Pairing of 72 active spin-½ atoms in shells of an isotropic three-dimensional trap: quasi-spin bounds

The model keeps six levels at ε = 0, 1, 2, 3, 4, 5 (in model units), with room for 1, 3, 6, 10, 15, 21 time-reversed pairs. Of the 72 spin-½ atoms, two in level 2 stay unpaired (seniority 2), and their fixed energy 2 is left out. With p_j pairs in level j, and S₊ = Σ S_j₊ creating a pair in any state,
H = 2 p₂ + 4 p₃ + 6 p₄ + 8 p₅ + 10 p₆ − G S₊S₋, G = 0.25.
Bound the lowest energy E in this sector.

Bounds are rounded outwards (lower ones down, upper ones up), and the terms that go into them to the safe side. Gaps come from the printed numbers, unless stated otherwise.

Blocking leaves Ω = 1, 1, 6, 10, 15, 21 places for 35 pairs. The levels are quasi-spins 1/2, 1/2, 3, 5, 15/2, 21/2, with S_j₊S_j₋ = p_j(Ω_j − p_j + 1). The Fermi sea p = (1, 1, 6, 10, 15, 2) gives E ≤ 226 − 0.25·(1·1 + 1·1 + 6·1 + 10·1 + 15·1 + 2·20) = 207.75. The total quasi-spin is ≤ 27, so its Casimir gives S₊S₋ ≤ 35·20 = 700 and E ≥ 226 − 0.25·700 = 51. The state φ that attains 700 fills each level to 35/54, and has energy (35/54)·416 − 175 ≤ 94.7.

Schur complement. The state φ draws 35 of 54 places without replacement, so its energy variance is (35·19/53)·[3520/54 − (416/54)²] ≤ 73.26. Orthogonal to φ the quasi-spin is ≤ 26, so S₊S₋ ≤ 34·19 and H ≥ 226 − 0.25·646 = 64.5. With φ's energy rounded down, the lower root of (94.62 − E)(64.5 − E) = 73.26 gives E ≥ 62.2.

Cauchy–Schwarz. Here the hole ordering S₊S₋ = S₋S₊ + 16 does better. With weights w = 0.019, 0.022, 0.109, 0.18, 0.273, 0.397 of sum 1, S₋S₊ ≤ Σ S_j₋S_j₊/w_j, so H ≥ Σ f_j(p_j) − 4 with convex f_j:
f₁ = −(0.25/0.019)(p + 1)(1 − p), increments 13.2
f₂ = 2 p − (0.25/0.022)(p + 1)(1 − p), increments 13.4
f₃ = 4 p − (0.25/0.109)(p + 1)(6 − p), increments −5.2, −0.6, 4.0, 8.6, 13.2, 17.8
f₄ = 6 p − (0.25/0.18)(p + 1)(10 − p), increments −5.1, −2.3, 0.4, 3.2, …, 19.9
f₅ = 8 p − (0.25/0.273)(p + 1)(15 − p), increments −3.9, −2.1, −0.2, 1.6, …, 21.7
f₆ = 10 p − (0.25/0.397)(p + 1)(21 − p), increments −2.0, −0.7, 0.6, 1.8, …, 23.2
The 35 smallest increments end at 13.2 (next: 13.2) and give p = (1, 0, 4, 7, 10, 13), so E ≥ 0 − 11.37 − 6.94 + 8.66 + 29.63 + 59.47 − 4 ≥ 75.4.

Two-level pieces. Write H as a sum of five pieces, each with one step of the spectrum and a share of G, so that E is at least the sum of their minima. With q pairs above level k, a piece is tridiagonal in q, for two quasi-spins that Perron–Frobenius makes maximal.
k | piece | quasi-spins | q | lowest ≥
1 | 2 q − 0.0025 S₊S₋ | 1/2, 53/2 | 34 to 35 | 66.29
2 | 2 q − 0.0025 S₊S₋ | 1, 26 | 33 to 35 | 64.34
3 | 2 q − 0.06 S₊S₋ | 4, 23 | 27 to 35 | 15.97
4 | 2 q − 0.09 S₊S₋ | 9, 18 | 17 to 35 | −18.52
5 | 2 q − 0.095 S₊S₋ | 33/2, 21/2 | 2 to 21 | −41.66
Piece 1 has diagonal (66.2975, 68.3375) and off-diagonal −0.0025·(√665). Shifted by −66.29, its pivots are 0.00750, 1.5 > 0.
Piece 2 has diagonal (64.345, 66.38, 68.425) and off-diagonal −0.0025·(√1292, √1260). Shifted by −64.34, its pivots are 0.00500, 0.425, 4.1 > 0.
Summing all five, E ≥ 86.42.

Barta. No off-diagonal element of H is positive, so E is at least the least local energy Hψ/ψ of any ψ > 0. With the amplitude Π x_j^p_j on each placement of the 35 pairs, Hψ/ψ = Σ 2ε_j p_j − G[35 + (Σ p_j/x_j)(Σ (Ω_j − p_j) x_j)]. For x = 1, 0.901, 0.812, 0.712, 0.623, 0.53, the five lowest of the 3,344 fillings p and the highest are
(1, 1, 6, 6, 0, 21): 272 − 0.25·(35 + 57.549·12.193) ≥ 87.82
(1, 1, 6, 10, 0, 17): 256 − 0.25·(35 + 55.6195·11.465) ≥ 87.83
(1, 1, 5, 7, 0, 21): 274 − 0.25·(35 + 57.722·12.293) ≥ 87.85
(1, 1, 6, 10, 15, 2): 226 − 0.25·(35 + 51.395·10.07) ≥ 87.86
(1, 1, 4, 8, 0, 21): 276 − 0.25·(35 + 57.895·12.393) ≥ 87.87
(0, 0, 1, 10, 15, 9): 274 − 0.25·(35 + 56.335·12.321) ≥ 91.72
So E ≥ 87.82.

The projected BCS state (S₁₊ + 0.89 S₂₊ + 0.78 S₃₊ + 0.68 S₄₊ + 0.59 S₅₊ + 0.5 S₆₊)³⁵|blocked⟩/35! has a squared norm of about 0.0732, the t³⁵ coefficient of (1 + t) (1 + 0.7921 t) (1 + 0.6084 t)⁶ (1 + 0.4624 t)¹⁰ (1 + 0.3481 t)¹⁵ (1 + 0.25 t)²¹. It has ⟨p⟩ ≈ 0.843, 0.809, 4.59, 7.11, 9.72, 11.9 and, from unrounded values, Σ 2ε_j⟨p_j⟩ ≤ 259.6747 and ⟨S₊S₋⟩ ≥ 680.5009, so E ≤ 259.6747 − 0.25·680.5009 ≤ 89.550. Barta's least and greatest local energies Hψ/ψ for a converged ψ > 0 (3,344 components, 0.1 s) give 89.544 ≤ E ≤ 89.545, with ⟨p⟩ ≈ 0.842, 0.808, 4.59, 7.10, 9.68, 12.0. That upper bound is a gain of 118.205 on the sea, of which this projected state misses 0.0042%.

The column G = 0.25 gives the gap from each lower bound above to 89.545, as a share of that gain. The other two use their own gains, and retuned, unrounded bounds.
method | G = 0.0625 | G = 0.25 | G = 1 | time
Casimir | 229% | 33% | 7.2% | <1 ms
Schur | 215% | 23% | 0.60% | 1 ms
Cauchy–Schwarz | 15% | 12% | 13% | 0.2 s
two-level pieces | 33% | 2.6% | 0.18% | 0.2 s
Barta | 30% | 1.5% | 0.086% | 80 ms